Error bounds on the occupation of π₃ in the pentadienyl cation

The pentadienyl cation, C₅H₇⁺, is the planar all-trans zigzag CH₂–CH–CH–CH–CH₂, numbered 1 to 5 in that order. Its chain bonds lie in the yz plane at ±30° to +y, with the even atoms towards +z, and all its angles are 120°. Its bonds, and their symmetric copies, are C1–C2 = 1.37, C2–C3 = 1.42 and C–H = 1.09 Å. Ĥ is the Coulomb Hamiltonian of 4 π electrons (32 more are frozen) in 5 orbitals: π₁² π₂² of Hartree–Fock (RHF) in cc-pVDZ, and the 3 virtual π combinations closest to the STO-3G space. Its rounded integrals define a finite-basis problem, not the continuum one. Energies are in mEh, with totals counted from E(RHF) = −193.129 Eh. The Fock levels are π₁ −658 (28% on C3), π₂ −553 (28% each on C2 and C4), π₃ −128 (42% on C3), π₄ 69 (28% each on C1 and C5) and π₅ 182 (30% on C3). Percentages are uncertified weights of orbitals on atoms and, below, of vectors in excitations i → a of the RHF determinant (only the largest are listed).

ψ is the lowest of 28 ¹A₁ states (in C₂v), and A is the occupation of π₃, the number of electrons in that orbital. Operators are projected on these states. Atomic orbitals are the valence STO-3G functions, projected on the active orbitals and Löwdin-orthogonalized. Enclose ⟨A⟩ in ψ from the means E, a and standard deviations σ, Δ of Ĥ, A in trial states φ: the normalized Møller–Plesset wavefunctions through a given order. A sharp floor under the second level may be used. Bounds are rounded outwards. Widths are taken from the printed bounds; other table entries, intermediate steps and diagnostics use unrounded values.

As an exception, ratios quoted in the text come from the printed numbers. Bounds on sin θ are rounded up, and the worst-case cos θ down.

The one-electron matrix of A has the rounded eigenvalues 0 (×4), 1. Filling the unrounded ones from either end with 2 pairs gives A₋ = 0 ≤ A ≤ A₊ = 2. The determinant is an eigenstate of A, with Δ = 0, and its σ² = 189² is 22% π₁ π₂ → π₄ π₅, 15% π₂² → π₄² and 14% π₁ π₂ → π₃ π₄. The second ¹A₁ level (49% π₁ → π₃), rounded down, is β = 220. A verified Cholesky factorization of Ĥ − β plus a rank-one term proves that only ψ lies below it (this step needs the whole matrix, and is not timed below).

Write ψ = φ cos θ + χ sin θ, with χ ⊥ φ. Any admixture of levels above β adds to the spread of φ's energy, so (Temple, Eckart) tan θ ≤ σ/(β − E), which for order 1 is 71.84/(220 + 37.9): at worst, sin θ = 0.269 and cos θ = 0.9631. If B ⪰ 0 has mean b in φ, Cauchy–Schwarz gives ⟨B⟩ ≥ ⟨ψ|B|φ⟩²/b ≥ (b cos θ − Δ sin θ)²/b for a positive bracket (Weinhold). Here a = 0.023 and Δ = 0.2039. For B = A the bracket is 0.023×0.9631 − 0.2039×0.269 = −0.033, which adds nothing to A₋. For B = 2 − A the bracket is 1.977×0.9631 − 0.2039×0.269 = 1.849, so ⟨A⟩ ≤ 2 − 1.849²/1.977 ≈ 0.3.

The same steps for each trial state, with the milliseconds taken to find it, give:
φ | dimension | ms | E | σ | a | Δ | sin θ ≤ | lower | upper
RHF | 1 | <0.1 | 0.0 | 189 | 0.000 | 0 | 0.652 | A₋ | 0.85
order 1 | 16 | <0.1 | −37.9 | 71.8 | 0.023 | 0.204 | 0.269 | A₋ | 0.27
order 2 | 28 | <0.1 | −43.7 | 32.2 | 0.039 | 0.259 | 0.122 | A₋ | 0.13
order 3 | 28 | <0.1 | −44.8 | 15.0 | 0.047 | 0.282 | 0.0566 | 0.020 | 0.085
order 4 | 28 | <0.1 | −45.1 | 7.28 | 0.050 | 0.292 | 0.0275 | 0.035 | 0.068
order 6 | 28 | 0.1 | −45.1 | 1.94 | 0.0535 | 0.300 | 0.00731 | 0.0492 | 0.0580
order 8 | 28 | 0.1 | −45.2 | 0.566 | 0.0543 | 0.302 | 0.00214 | 0.0530 | 0.0557

The width at order 8 is 4.9% of 0.0546, the distance from RHF's 0 to the uncertified true 0.0546.

Diagonalization (uncertified) gives E₀ = −45.16 and ⟨A⟩ = 0.05461, and locates the slack. For some of the trial states, the table compares the bound on sin θ that an exact E₀ would allow with the true value, and then shows what the error χ is made of and how much it changes ⟨A⟩:
φ | E − E₀ | Eckart's √((E − E₀)/(β − E₀)) | true sin θ | χ | cosine of χ and (A − a)φ | linear term, sin 2θ ⟨χ, Aφ⟩ | ⟨A⟩ − a
order 1 | 7.2 | 0.17 | 0.11 | 69% doubles | 0.53 | 0.023 | 0.032
order 2 | 1.5 | 0.075 | 0.052 | 54% doubles | 0.52 | 0.014 | 0.016
order 3 | 0.32 | 0.035 | 0.025 | 49% doubles | 0.54 | 0.0076 | 0.0081
order 4 | 0.076 | 0.017 | 0.012 | 50% doubles | 0.56 | 0.0040 | 0.0041
order 6 | 0.0057 | 0.0047 | 0.0035 | 59% doubles | 0.52 | 0.0011 | 0.0011

At order 2, the bound on sin θ is 2.3 times the truth: it allows for an error only 265 above E₀, while the root-mean-square excitation is 624.

With order 8's sin θ ≤ 0.00214, other observables are bounded too:
observable | range | RHF | a | Δ | lower | upper
spatial extent, Σr² over the 4 active electrons, about the centre of nuclear charge (in a₀²) | [24.4, 95.7] | 53.72 | 55.02 | 12.0 | 54.97 | 55.08
C4–C5 π bond order, ½(u†v + v†u) summed over spin, for their atomic p_x orbitals u and v, averaged over its C₂v images | [−1, 1] | 0.8186 | 0.7795 | 0.255 | 0.7784 | 0.7807

Varying C1–C2, with new orbitals, order 8 gives:
C1–C2 | β − E | σ | sin θ ≤ | range | a | Δ | lower | upper
1.20 Å | 322 | 0.328 | 0.00102 | [0, 2] | 0.0367 | 0.249 | 0.0361 | 0.0373
1.37 Å | 265 | 0.566 | 0.00214 | [0, 2] | 0.0543 | 0.302 | 0.0530 | 0.0557
1.50 Å | 225 | 0.757 | 0.00337 | [0, 2] | 0.0658 | 0.332 | 0.0636 | 0.0681
1.60 Å | 202 | 0.846 | 0.00419 | [0, 2] | 0.0714 | 0.346 | 0.0685 | 0.0744

So ⟨A⟩ rises at each step from 1.20 Å to 1.60 Å.